A quantum dot of eleven unit cubes in three layers

Layer 1:
· · A
B C D
E · ·

Layer 2:
· · ·
F G H
I · ·

Layer 3:
· · ·
J · ·
K · ·

Layers are stacked along z, with x to the right and y up the page. Bound the lowest eigenvalue λ of the continuum −∇² in the union of A to K, with ψ = 0 on its surface. How is the kinetic energy shared between the directions?

Bounds, including the ranges in percent, are rounded outwards (lower ones down, upper ones up). Gaps and those ranges come from the printed bounds.

Enlarging the dot lowers λ, so the enclosing 3×3×3 box gives λ ≥ π²(1/9 + 1/9 + 1/9) ≥ 3.289. The ball of the same volume 11, with a radius just under 1.3797, lies lower too (Faber–Krahn), so λ ≥ π²/1.3797² ≥ 5.184. Along a wall-to-wall chord of length ℓ, the kinetic energy is at least π²/ℓ² per unit probability. Summed over the axis-parallel chords through a point, 1/ℓ² is 1/9 + 1/9 + 1/4 = 17/36 in B and F; 1/9 + 1/4 + 1/4 = 11/18 in D; 1/9 + 1/4 + 1 = 49/36 in C, E, G, H, I, J and K; 1/4 + 1 + 1 = 9/4 in A. So λ ≥ 17π²/36 ≥ 4.660.

A plane section, which costs at least its own lowest level (certified separately), can replace two of the chords. Each cube then pays for its section and for the chord normal to it.

normal | sections and their lower bounds | a cheapest cube | λ ≥
x | BEFIJK 3.56; ADH 9.58; CG 12.33 | B: 3.56 + π²/9 | 4.65
y | BCDFGHJ 3.47; EIK 10.96; A 19.73 | B: 3.47 + π²/4 | 5.93
z | ABCDE 8.98; FGHI 9.35; JK 12.33 | B: 8.98 + π²/9 | 10.07

The inscribed 3×1×2 box BCDFGH gives λ ≤ 49π²/36 ≤ 13.44. A better trial state mixes the normalized ground states of three boxes, each extended by zero: u₁ on BCDFGH (3×1×2, level 13.44), u₂ on BEFIJK (1×2×3, level 13.44) and u₃ on AD (1×2×1, level 22.21). Where they overlap, (∫uᵢuⱼ, ∫∇uᵢ·∇uⱼ) is (0.174, 0.812) for u₁u₂; (0.129, 0.779) for u₁u₃. These are rounded to the safe side, and ψ = 10u₁ + 10u₂ + u₃ has ∫ψ² ≥ 238.38 and ∫|∇ψ|² ≤ 2888.19, so λ ≤ 12.12.

Hersch's method gives each shared face its own number p, and adds p∫ψ² over that face to the energy on one side and −p∫ψ² on the other, which changes nothing in total. Each cube then separates into intervals with these Robin coefficients at their ends (∞ at walls), and λ is at least the lowest cube's level. The table gives each interval's two coefficients and its ground state, with rounded constants and coordinates measured within the cube, and adds up the exact levels, each rounded down.

cube | x ends: ground state | y | z | level ≥
A | (∞, ∞): sin(πx) | (−3, ∞): sinh(2.98(1−y)) | (∞, ∞): sin(πz) | 9.86 − 8.91 + 9.86 = 10.81
B | (∞, 1): sin(2.03x) | (1.3, ∞): sin(2.12(1−y)) | (∞, −0.3): sin(1.35z) | 4.11 + 4.49 + 1.82 = 10.42
C | (−1, 0.7): cosh(1.05(1−x) + 0.80) | (∞, ∞): sin(πy) | (∞, −0.3): sin(1.35z) | −1.11 + 9.86 + 1.82 = 10.57
D | (−0.7, ∞): sin(0.921(1−x)) | (∞, 3): sin(2.46y) | (∞, 0.7): sin(1.92z) | 0.84 + 6.03 + 3.68 = 10.55
E | (∞, ∞): sin(πx) | (∞, −1.3): sinh(0.978y) | (∞, −0.3): sin(1.35z) | 9.86 − 0.96 + 1.82 = 10.72
F | (∞, 1.5): sin(2.17x) | (1.2, ∞): sin(2.09(1−y)) | (0.3, 1.7): cos(1.20z − 0.24) | 4.72 + 4.37 + 1.44 = 10.53
G | (−1.5, 1): cosh(1.53(1−x) + 0.78) | (∞, ∞): sin(πy) | (0.3, ∞): sin(1.74(1−z)) | −2.35 + 9.86 + 3.03 = 10.54
H | (−1, ∞): (1−x) | (∞, ∞): sin(πy) | (−0.7, ∞): sin(0.921(1−z)) | 9.86 + 0.84 = 10.70
I | (∞, ∞): sin(πx) | (∞, −1.2): sinh(0.790y) | (0.3, 1.2): cos(1.10z − 0.27) | 9.86 − 0.63 + 1.20 = 10.43
J | (∞, ∞): sin(πx) | (0.5, ∞): sin(1.84(1−y)) | (−1.7, ∞): sinh(1.55(1−z)) | 9.86 + 3.37 − 2.42 = 10.81
K | (∞, ∞): sin(πx) | (∞, −0.5): sin(1.17y) | (−1.2, ∞): sinh(0.790(1−z)) | 9.86 + 1.35 − 0.63 = 10.58

Hence λ ≥ 10.42, set by B, which beats the planes' 10.07. Subdividing tightens this. Each row below uses the optimal p on its grid for the lower bound, and Rayleigh–Ritz with piecewise triquadratic functions for the upper one. Graded parts grow as 1:3:5 from both ends.

parts per side | numbers p | functions | lower | upper | gap/upper | time
1 | 14 | 29 | 10.54 | 11.58 | 9.0% | 10 ms
2 equal | 188 | 435 | 10.78 | 11.41 | 5.5% | 40 ms
4 equal | 1808 | 4487 | 11.03 | 11.33 | 2.6% | 0.4 s
4 graded | 1808 | 4487 | 11.10 | 11.31 | 1.9% | 0.4 s
6 graded | 6444 | 16379 | 11.19 | 11.30 | 0.97% | 2.9 s

Let T be the ground state's kinetic energy along one axis. Multiplying that term by t is the same as dividing lengths along the axis by √t, and the new level is at most 11.30 + (t − 1)T.

axis | t | lower | upper | hence
x | 0.64 | 8.95 | 9.08 | T ≤ 6.53
x | 1.44 | 12.56 | 12.76 | T ≥ 2.86
y | 0.64 | 8.97 | 9.11 | T ≤ 6.48
y | 1.44 | 12.85 | 13.06 | T ≥ 3.52
z | 0.64 | 10.48 | 10.69 | T ≤ 2.28
z | 1.44 | 11.79 | 12.00 | T ≥ 1.11

With 11.19 ≤ λ ≤ 11.30, T is 25% to 59% of λ along x (the best trial state has 42.3%), 31% to 58% of λ along y (the best trial state has 43.1%) and 9% to 21% of λ along z (the best trial state has 14.6%).